The best shape of cluster for the ionic t–V model on the trimerized chain at n = 7/12

Spinless fermions move on an infinite one-dimensional lattice with sites A, B, C, D, E and F in each cell. Each cell's bonds, with the far end's cell offset in brackets, are of three types:
  α (in trimers): A–B, B–C, with t = 1, V = 1
  β (in trimers): D–E, E–F, with t = 1, V = 1
  γ (between trimers): C–D, F–A(1), with t = 0.5, V = 0.5
Each site has two bonds.

  H = Σ_bonds [−t T_ij + V n_i n_j] + Σ_sites ε n_i,

with T_ij = c†_i c_j + h.c. and n_i = c†_i c_i. Here ε = 1 on A, C and E; ε = −1 on B, D and F. There are n = 7/12 fermions per site, or 7/2 per cell, and e is the ground-state energy per site.

Which of these clusters of seven sites gives the highest lower bound on e? Sites are named by position, so B1 is site B of cell 1.
  (a) A0 B0 C0 D0 E0 F0 A1
  (b) D0 E0 F0 A1 B1 C1 D1
  (c) B0 C0 D0 E0 F0 A1 B1
  (d) E0 F0 A1 B1 C1 D1 E1

Bounds are rounded outwards (lower ones down, upper ones up). Gaps come from the printed numbers.

Averaging a ground state over the lattice's symmetries keeps its energy and gives equivalent terms equal means. The equivalent sites are A ~ C and D ~ F. So if a cluster operator h has the same total coefficient, for each type of term, as one cell of H − μ Σ n_i, then 6e − 3.5μ = ⟨h⟩, which is at least the lowest level λ of h over all sectors of particle number. Each bound has its own best μ, and a cluster's means refer to a mixture of the lowest states of h with the right density. A cell has two α bonds, two β bonds and two γ bonds, so with the sites numbered as listed, equal weights are:
cluster | bonds | shape | weight of a bond (α, β, γ) | of a site (A, B, D, E)
(a) | α 12 23, β 45 56, γ 34 67 | path | 1, 1, 1 | 2/3, 1, 1, 1
(b) | α 45 56, β 12 23, γ 34 67 | path | 1, 1, 1 | 1, 1, 2/3, 1
(c) | α 12 67, β 34 45, γ 23 56 | path | 1, 1, 1 | 1, 1/2, 1, 1
(d) | α 34 45, β 12 67, γ 23 56 | path | 1, 1, 1 | 1, 1, 1, 1/2

Upper bounds come from trial states. Uncorrelated sites, filled at random so as to minimize just the on-site terms, have energy −5/18. A Hartree–Fock state with about equal densities on equivalent sites gives e ≤ −0.52893. Matrix-product states of bond dimension 16 and 40 give e ≤ −0.53135 and −0.53136. A gap is the distance from a lower bound to −0.53136, relative to the energy −5/18 + 0.53136 ≈ 0.25358 gained over the uncorrelated sites.

Each bound is at its best μ. N lists the particle numbers in one optimal mixture, with uncertified probabilities.
cluster | equal weights | optimized weights | gap | N | seconds
(a) | −0.57512 | −0.53413 | 1.1% | 3 (0.13), 4 (0.87) | 0.1
(b) | −0.56936 | −0.53465 | 1.3% | 3 (0.01), 4 (0.58), 5 (0.41) | 0.1
(c) | −0.61673 | −0.61673 | 34% | 4 (0.88), 5 (0.12) | <0.1
(d) | −0.55207 | −0.55207 | 8.2% | 3 (0.36), 4 (0.64) | <0.1

Cluster (a) is best after optimization, while with equal weights (d) is best. Reweighting helps (a) most, by 0.04099.

For (a), at μ = 2.28, h is the sum over rows of the coefficient times the average of the operators.
operators | equal share | mean at equal shares (uncertified) | optimized coefficient, rounded
T_ij on α bonds, total −2:
  T_12 | 1/2 | 0.58 | −1.16
  T_23 | 1/2 | 0.48 | −0.84
T_ij on β bonds, total −2:
  T_45 | 1/2 | 0.46 | −1.36
  T_56 | 1/2 | 0.55 | −0.64
T_ij on γ bonds, total −1:
  T_34 | 1/2 | 0.25 | −0.82
  T_67 | 1/2 | 0.10 | −0.18
n_i n_j on α bonds, total 2:
  n_1 n_2 | 1/2 | 0.0005 | 0.24
  n_2 n_3 | 1/2 | 0.02 | 1.76
n_i n_j on β bonds, total 2:
  n_4 n_5 | 1/2 | 0.10 | 1.44
  n_5 n_6 | 1/2 | 0.07 | 0.56
n_i n_j on γ bonds, total 1:
  n_3 n_4 | 1/2 | 0.06 | 0.73
  n_6 n_7 | 1/2 | 0.75 | 0.27
n_i on A and C, total −2.56:
  n_1 | 1/3 | 0.10 | −0.19
  n_3 | 1/3 | 0.09 | −2.12
  n_7 | 1/3 | 0.84 | −0.25
n_i on D and F, total −6.56:
  n_4 | 1/2 | 0.92 | −5.01
  n_6 | 1/2 | 0.90 | −1.55
The terms that leave no choice add −3.28 n_2 − 1.28 n_5.
With 0, 1, 2, … fermions the lowest levels are about 0.00, −5.65, −9.50, −11.184, −11.185, −11.149, −10.14, −8.68. The proved minimum gives e ≥ [−11.18508 + 2.28 × 3.5]/6 = −0.53418. A separate certificate, not shown, has less rounded coefficients, and its own minimum over all particle numbers gives −0.53413. Equal weights let ⟨n_7⟩ exceed ⟨n_3⟩ by 0.75, and the optimum brings both to about 0.37.

Two shapes can share H, each adding its own λ. Pairing (a) with (d) gives −0.53412, with (b) −0.53412 and with (c) −0.53412.

Result: −0.53412 ≤ e ≤ −0.53136, a gap of 1.1%. The lower bound comes from pairing (a) with (d), by a separate certificate that is not shown.

With V set to zero, the optimized bounds become (a) −0.68844, (b) −0.68911, (c) −0.74448 and (d) −0.70027, so the lead is unchanged.